Is there a bond in the 8kγ state of an electron and the charges 1 and 2/3?

An electron in ℝ³ has H = −½Δ − 1/r_A − 2/(3r_B) in atomic units, with A and B fixed R apart. In ξ = (r_A+r_B)/R and η = (r_B−r_A)/R, the level that becomes 8k in the united atom, 8kγ, has axial angular momentum m = 4, no node in ξ and 3 nodes in η. With its energy E(R), does W = E + 2/(3R) have a well, or dip under its limit at infinite R?

Bounds are rounded outwards (lower ones down, upper ones up), with the well's depth rounded down and distances after "good to" up. The percentage comes from the printed numbers.

5gγ, 6hγ, 7iγ and 8kγ never cross, so at large R they end at −1/50 (n = 5 on A), −1/72 (n = 6 on A), −1/98 (n = 7 on A) and −2/225 (n = 5 on B), 8kγ with parabolic numbers n₁ = 0, n₂ = 0. There W ≈ −0.008889 − 1/(3R) + 675/R³ (uncertified), which attracts at long range through the charges 1 and −1/3 of the fragments.

With E = −2p²/R², 2r_Ar_B(H−E) is the sum of X = −∂(ξ²−1)∂ + 16/(ξ²−1) + p²(ξ²−1) − (5/3)Rξ on ξ > 1 and Y = −∂(1−η²)∂ + 16/(1−η²) + p²(1−η²) − (1/3)Rη on |η| < 1. X's lowest eigenvalue α and Y's fourth β grow with p and cancel at the level, so 8kγ lies above a trial energy exactly when α + β > 0 there. On Laguerre and Legendre series, X and Y are diagonal plus a sum of squares. Dropping the squares beyond a cut gives exact floors under α and β, and zeroing the coefficients beyond it gives ceilings.
An uncertified scan of the curve suggests three distances, and their energies the trial value W = −0.0112, where p² = (1/3)R + 0.0056R²:
R = 80, p² ≈ 62.507: α ≥ −96 and β ≥ 97, so α + β ≥ 1.
R = 100, p² ≈ 89.333: α ≤ −115.7 and β ≤ 115.4, so α + β ≤ −0.3.
R = 120, p² ≈ 120.64: α ≥ −135 and β ≥ 136, so α + β ≥ 1.
So W is under −0.0112 at 100 but above it at 80 and 120, and has a minimum between. Shorter cuts at N Laguerre and L Legendre terms show how many that takes:
N | L | W(80) ≥ | W(100) ≤ | W(120) ≥ | well? | time
2 | 5 | −0.01619 | −0.01000 | −0.02887 | undecided | 10 ms
2 | 7 | −0.01264 | −0.01088 | −0.01584 | undecided | 20 ms
2 | 9 | −0.01179 | −0.01115 | −0.01197 | undecided | 20 ms
3 | 11 | −0.01103 | −0.01124 | −0.01137 | undecided | 20 ms
3 | 13 | −0.01102 | −0.01124 | −0.01110 | yes | 20 ms
4 | 15 | −0.01100 | −0.01125 | −0.01108 | yes | 20 ms

Closer triples narrow it. W(98) is at least 2.5×10⁻⁶ under W(96) and 1.9×10⁻⁶ under W(100). W(98.1) is at least 5.5×10⁻⁹ under W(98) and 5.5×10⁻⁹ under W(98.2). So a minimum lies within 0.1 of 98.1, where W ≤ −0.01125.

Here are more enclosures along 8kγ. The kinetic energy T, and W's slope, which the virial theorem gives as −(W+T)/R from unrounded values, are uncertified.
R | E | W + 2/225 | T | slope
59 | [−0.02073, −0.02072] | [−0.00055, −0.00053] | 0.0173 | −0.00013
78 | [−0.01948, −0.01947] | [−0.00205, −0.00203] | 0.0140 | −3.9×10⁻⁵
98 | [−0.01806, −0.01805] | [−0.00237, −0.00235] | 0.0113 | −1×10⁻⁷
120 | [−0.01664, −0.01663] | [−0.00220, −0.00218] | 0.00962 | 1.2×10⁻⁵
160 | [−0.01486, −0.01485] | [−0.00181, −0.00179] | 0.00969 | 6.3×10⁻⁶
250 | [−0.01287, −0.01286] | [−0.00132, −0.00130] | 0.00893 | 5.1×10⁻⁶
300 | [−0.01221, −0.01220] | [−0.00110, −0.00108] | 0.00892 | 3.6×10⁻⁶

To cover the gaps between these points, note that the product RE falls as R grows, with slope −T. So a floor under E at R keeps W ≥ −0.013 inwards as far as (RE + 2/3)/(−0.013):
E(300) ≥ −0.0123 gives RW ≥ −3.69 + 2/3, good to 233.
E(233) ≥ −0.0132 gives RW ≥ −3.0756 + 2/3, good to 186.
E(186) ≥ −0.0142 gives RW ≥ −2.6412 + 2/3, good to 152.
E(152) ≥ −0.0152 gives RW ≥ −2.3104 + 2/3, good to 127.
E(127) ≥ −0.0163 gives RW ≥ −2.0701 + 2/3, good to 108.
E(108) ≥ −0.0174 gives RW ≥ −1.8792 + 2/3, good to 94.
E(94) ≥ −0.0184 gives RW ≥ −1.7296 + 2/3, good to 82.
E(82) ≥ −0.0192 gives RW ≥ −1.5744 + 2/3, good to 70.
E(70) ≥ −0.0201 gives RW ≥ −1.407 + 2/3, good to 57.
E(57) ≥ −0.0209 gives RW ≥ −1.1913 + 2/3, good to 41.
E(41) ≥ −0.0216 gives RW ≥ −0.8856 + 2/3, good to 17.
E(17) ≥ −0.0218 gives RW ≥ −0.3706 + 2/3, good to 0.
That is 12 steps. W ≥ −0.0117 takes 26 steps (0.4 s). W ≥ −0.01131 takes 71 steps (1.2 s).

So the least W for R ≤ 300 is in [−0.01131, −0.01125], a gap of 2.5% of the depth 0.00236 that comes next. 8kγ is bound by at least 0.00236 hartree (0.064 eV) against −2/225. Multiplying both charges by t, at R/t, multiplies E by t² and the repulsion by t³, so it stays bound for t < 1 + 0.00236×98.1/(2/3), which is at least 1.34.